Enclosing the natural occupation numbers of salicylic acid

Salicylic acid, C₇H₆O₃, has the SMILES OC(=O)c1ccccc1O, whose order numbers its heavy atoms. It is held planar, with these (y, z) in Å: O1 (−1.37, 2.52), C2 (−0.14, 1.98), O3 (0.86, 2.70), C4 (−0.11, 0.52), C5 (−1.30, −0.25), C6 (−1.25, −1.63), C7 (0, −2.28), C8 (1.18, −1.55), C9 (1.15, −0.15), O10 (2.32, 0.51), H on O1 (−1.24, 3.49), H on O10 (2.11, 1.48). The other hydrogens lie on the outer bisectors, with C–H = 1.09 Å. Ĥ is the Coulomb Hamiltonian of 8 of its 12 valence π electrons (64 electrons in all are frozen) in 8 orbitals: π₃² π₄² π₅² π₆² of Hartree–Fock (RHF) in 6-31G, and the 4 virtual π combinations closest to the STO-3G space. Its rounded integrals define a finite-basis problem, not the continuum one. Energies are in mEh, with totals counted from E(RHF) = −492.977 Eh. The Fock levels are π₃ −506 (43% on O3), π₄ −491 (21% on C6), π₅ −366 (30% on C4), π₆ −329 (30% on C6), π₇ 129 (26% on C2), π₈ 223, π₉ 277 (32% on C2) and π₁₀ 445. Percentages are uncertified weights of orbitals on atoms and, below, of vectors in excitations i → a of the RHF determinant (only the largest are listed).

ψ is the lowest of 1764 ¹A′ states (in Cs), and n₁ ≥ … ≥ n₈ are the eigenvalues of its spin-summed one-electron density matrix. Given sharp floors L under its energy and β under the next level, bound them from the energies E and occupations of trial states φ: the normalized Møller–Plesset wavefunctions through a given order. Bounds are rounded outwards. Widths are taken from the printed bounds; other table entries, intermediate steps and diagnostics use unrounded values.

As an exception, sums of occupations come from their rounded bounds. The margin (±) from Weyl's inequality is rounded up.

The second ¹A′ level (56% π₆ → π₇), rounded down, is β = 155. A verified Cholesky factorization of Ĥ − β plus a rank-one term proves that only ψ lies below it (this step needs the whole matrix, and is not timed below). A converged Temple bound gives L ≈ −68.705. By Eckart, the angle between φ and ψ has sin²θ ≤ (E − L)/(β − L). Half of any orbital's occupation is a probability, sin²α, and no measurement separates two states by more than their angle, so α moves by at most θ. By min–max this holds for each n_k.

Order 2 lies 4.0650 above L, so θ ≤ arcsin √(4.0650/223.705) ≈ 0.1353. Its n₅ = 0.0461 has α = 0.1524, so ψ's lies between 2 sin²(0.1524 − θ) and 2 sin²(0.1524 + θ), in [0.0005, 0.1610]. Its n₄ = 1.9547 has α = 1.4198, so ψ's lies between 2 sin²(1.4198 − θ) and 2 sin²(1.4198 + θ), in [1.840, 2]. Weyl's inequality with the trace distance gives only n₅ = 0.0461 ± 0.270, which does not even prove it positive. The last column divides by the uncertified true n₅ = 0.0748.
φ | dimension | ms to find φ | E − L | θ ≤ | true θ (uncertified) | n₄ of φ | of ψ | n₅ of φ | of ψ | width/n₅
RHF | 1 | <0.1 | 68.7 | 0.588 | 0.31 | 2 | [1.385, 2] | 0 | [0, 0.615] | 8.2
order 1 | 153 | 3 | 13.8 | 0.251 | 0.16 | 1.9743 | [1.745, 2] | 0.0261 | [0, 0.256] | 3.4
order 2 | 1195 | 5 | 4.06 | 0.136 | 0.087 | 1.9547 | [1.840, 2] | 0.0461 | [0.0005, 0.1610] | 2.1
order 3 | 1747 | 6 | 1.27 | 0.0755 | 0.049 | 1.9427 | [1.881, 1.983] | 0.0585 | [0.018, 0.120] | 1.4
order 4 | 1764 | 8 | 0.392 | 0.0419 | 0.027 | 1.9354 | [1.902, 1.962] | 0.0659 | [0.039, 0.100] | 0.82
order 6 | 1764 | 10 | 0.0327 | 0.0121 | 0.0073 | 1.9290 | [1.919, 1.938] | 0.0726 | [0.063, 0.082] | 0.25
order 8 | 1764 | 13 | 0.00216 | 0.00311 | 0.0017 | 1.9272 | [1.9248, 1.9295] | 0.0744 | [0.0720, 0.0768] | 0.064

With order 8's θ ≤ 0.00311:
occupation | φ's natural orbital | in φ | α | in ψ
n₁ | 74% π₃ | 1.9806 | 1.4722 | [1.9794, 1.9819]
n₂ | 70% π₄ | 1.9715 | 1.4512 | [1.9700, 1.9730]
n₃ | 55% π₅ | 1.9339 | 1.3879 | [1.9316, 1.9361]
n₄ | 52% π₆ | 1.9272 | 1.3788 | [1.9248, 1.9295]
n₅ | 50% π₇ | 0.0744 | 0.1941 | [0.0720, 0.0768]
n₆ | 60% π₈ | 0.0649 | 0.1811 | [0.0626, 0.0671]
n₇ | 51% π₉ | 0.0278 | 0.1181 | [0.0263, 0.0293]
n₈ | 74% π₁₀ | 0.0197 | 0.0995 | [0.0185, 0.0210]

The weak occupations, from n₅ on, add up to [0.179, 0.195], while 8 less the others gives [0.179, 0.195]. Between 0.02 and 1.98, a common rule for choosing active orbitals, lie n₂ to n₇, and n₁ and n₈ remain undecided. Lowering L by 0.1 would widen n₅ to [0.059, 0.092], by 1 to [0.032, 0.134] and by 10 to [0, 0.307].